Second-order bounds on the occupation of 8a″ in trimethylphosphine

Trimethylphosphine, C₃H₉P, has the SMILES CP(C)C, whose order numbers its heavy atoms. The conformer taken has these (x, y, z) in Å and their images under x → −x: C1 (1.40, 0.05, 0.81), P2 (0, 0.94, 0), C4 (0, 0.05, −1.61), H on C1 (1.46, 0.34, 1.86), H on C1 (1.29, −1.04, 0.74), H on C1 (2.34, 0.34, 0.33), H on C4 (0, −1.04, −1.49), H on C4 (0.88, 0.34, −2.19). Ĥ is the Coulomb Hamiltonian of 8 electrons (34 more are frozen) in 7 orbitals: 6a″² 13a′² 7a″² 14a′² of Hartree–Fock (RHF) in cc-pVDZ, and the span of their 3 most occupied MP2 natural virtuals. Its rounded integrals define a finite-basis problem, not the continuum one. Energies are in Eh, with totals counted from E(RHF) = −459.590 Eh. The Fock levels are 6a″ −0.532 (49% on H), 13a′ −0.449 (37% on C4), 7a″ −0.447, 14a′ −0.328 (76% on P2), 8a″ 0.349 (61% on P2), 15a′ 0.350 (61% on P2) and 16a′ 0.554. Percentages are uncertified weights of orbitals on atoms (all H together) and, below, of vectors in excitations i → a of the RHF determinant (only the largest are listed).

ψ is the lowest of 254 ¹A′ states (in Cs), and A is the occupation of 8a″, the number of electrons in that orbital. Operators are projected on these states. Enclose ⟨A⟩ in ψ with a width quadratic in the error of the trial states φ: the normalized Møller–Plesset wavefunctions through a given order. A sharp floor under the second level may be used. Bounds are rounded outwards. Widths are taken from the printed bounds; other table entries, intermediate steps and diagnostics use unrounded values.

As exceptions, shares of the width and ratios quoted in the text come from the printed numbers. The bound s on the sine of φ's angle to ψ is rounded up.

The one-electron matrix of A has the rounded eigenvalues 0 (×6), 1. Filling the unrounded ones from either end with 4 pairs gives A₋ = 0 ≤ A ≤ A₊ = 2. The second ¹A′ level (96% 14a′ → 15a′), rounded down, is β = 0.406. A verified Cholesky factorization of Ĥ − β plus a rank-one term proves that only ψ lies below it (this step needs the whole matrix, and is not timed below). Let E and a be the means in φ, r = (Ĥ − E)φ, σ = ‖r‖ and f = (A − a)φ. By Temple and Eckart, the sine of φ's angle to ψ is at most s = σ/√(σ² + (β − E)²).

For x ⊥ φ, subtracting [Ĥ, |x⟩⟨φ| − |φ⟩⟨x|] from A leaves ⟨A⟩ unchanged since ψ is an eigenstate (the hypervirial theorem). In φ, the mean becomes a′ = a − 2⟨r, x⟩ and the spread ρ = ‖f − Kx‖, where K is Ĥ − E projected off φ. Splitting ψ along and across φ then puts ⟨A⟩ between a′ ∓ 2sρ + s²(A∓ − a′ ∓ 2σ‖x‖), and solving Kx ≈ f removes the term linear in s.

Order 2 has E = −0.0223 and σ = 0.01631, so s = 0.01631/√(0.01631² + 0.4283²) ≈ 0.0381. It has a = 0.01357, ‖f‖ = 0.1539 and ⟨r, f⟩ = −0.00145. On f, K has mean 0.98724 and root mean square 1.0131, so the best multiple is x = (0.98724/1.0131²) f = 0.962 f, with ρ = 0.1539×√(1 − (0.98724/1.0131)²) ≈ 0.035. With x minimizing ρ among m vectors f, Kf, …:
m | ms | ρ | ‖x‖ | a′ | 2sρ | lower | upper
0 | – | 0.154 | 0 | 0.01357 | 0.0117 | 0.001 | 0.029
1 | 0.4 | 0.0345 | 0.148 | 0.01636 | 0.00263 | 0.0137 | 0.0219
2 | 2 | 0.0122 | 0.163 | 0.01674 | 0.000928 | 0.0157 | 0.0206
4 | 3 | 0.00210 | 0.167 | 0.01674 | 0.000160 | 0.0165 | 0.0198
8 | 4 | 0.000188 | 0.167 | 0.01674 | 1.43×10⁻⁵ | 0.0166 | 0.0197
16 | 6 | 8.46×10⁻⁷ | 0.168 | 0.01674 | 6.44×10⁻⁸ | 0.0167 | 0.0197

At m = 4 the bounds are 0.01674 − 0.000160 − 0.00145×(0.017 + 0.0055) and 0.01674 + 0.000160 + 0.00145×(1.983 + 0.0055). The two terms in ρ are then 9.7% of the width, against 84% at m = 0. The last x is 68% 14a′² → 8a″², 14% 7a″² → 8a″² and 4.4% 13a′ 14a′ → 8a″², and its largest contributions to a′ − a are 0.0019 (14a′² → 8a″²), 0.00040 (7a″² → 8a″²) and 0.00019 (7a″ 14a′ → 8a″ 15a′).

Diagonalization gives 0.0169911, from which these errors are counted. Each row uses the first m within 15% of its best width, and the last column divides its width by 0.0170, the distance from RHF's 0 to the uncertified true 0.0170 (A₋ or A₊ marks a bound no better than that):
φ | dimension | σ | s | error of a | of the last a′ | width at m = 0 | m used | lower | upper | relative width
RHF | 1 | 0.160 | 0.367 | −0.017 | −0.017 | 0.27 | 0 | A₋ | 0.27 | 16
order 1 | 49 | 0.0469 | 0.110 | −0.0090 | −0.0019 | 0.058 | 4 | 0.014 | 0.040 | 1.5
order 2 | 218 | 0.0163 | 0.0381 | −0.0034 | −0.00025 | 0.028 | 4 | 0.0165 | 0.0198 | 0.19
order 3 | 254 | 0.00589 | 0.0138 | −0.0012 | −3.1×10⁻⁵ | 0.0096 | 8 | 0.01695 | 0.01734 | 0.023
order 4 | 254 | 0.00212 | 0.00494 | −0.00039 | −3.8×10⁻⁶ | 0.0035 | 8 | 0.016985 | 0.017037 | 0.0031
order 6 | 254 | 0.000264 | 0.000616 | −3.5×10⁻⁵ | −5.0×10⁻⁸ | 0.00043 | 16 | 0.0169910 | 0.0169918 | 4.7×10⁻⁵

For RHF the commutator gains less than 15%. From order 1 to order 6, s falls 180-fold, the plain width 130-fold and the corrected one 32000-fold. The largest changes of occupation from RHF are 13a′ −0.008, 7a″ −0.008, 14a′ −0.025, 8a″ +0.017 and 15a′ +0.017 (uncertified).

Changing P2–C4 from 1.84 Å (moving its two sides rigidly), with new orbitals, order 6 gives:
P2–C4 | RHF | range | s | m | ρ | a′ | lower | upper
1.60 Å | 0 | [0, 2] | 0.00051 | 16 | 7.0×10⁻⁷ | 0.0166076 | 0.0166076 | 0.0166082
2.20 Å | 0 | [0, 2] | 0.0036 | 8 | 0.00010 | 0.018945 | 0.018944 | 0.018971
2.50 Å | 0 | [0, 2] | 0.0069 | 8 | 0.00018 | 0.019706 | 0.019702 | 0.019802

So ⟨A⟩ rises at each step from 1.60 Å to 2.50 Å.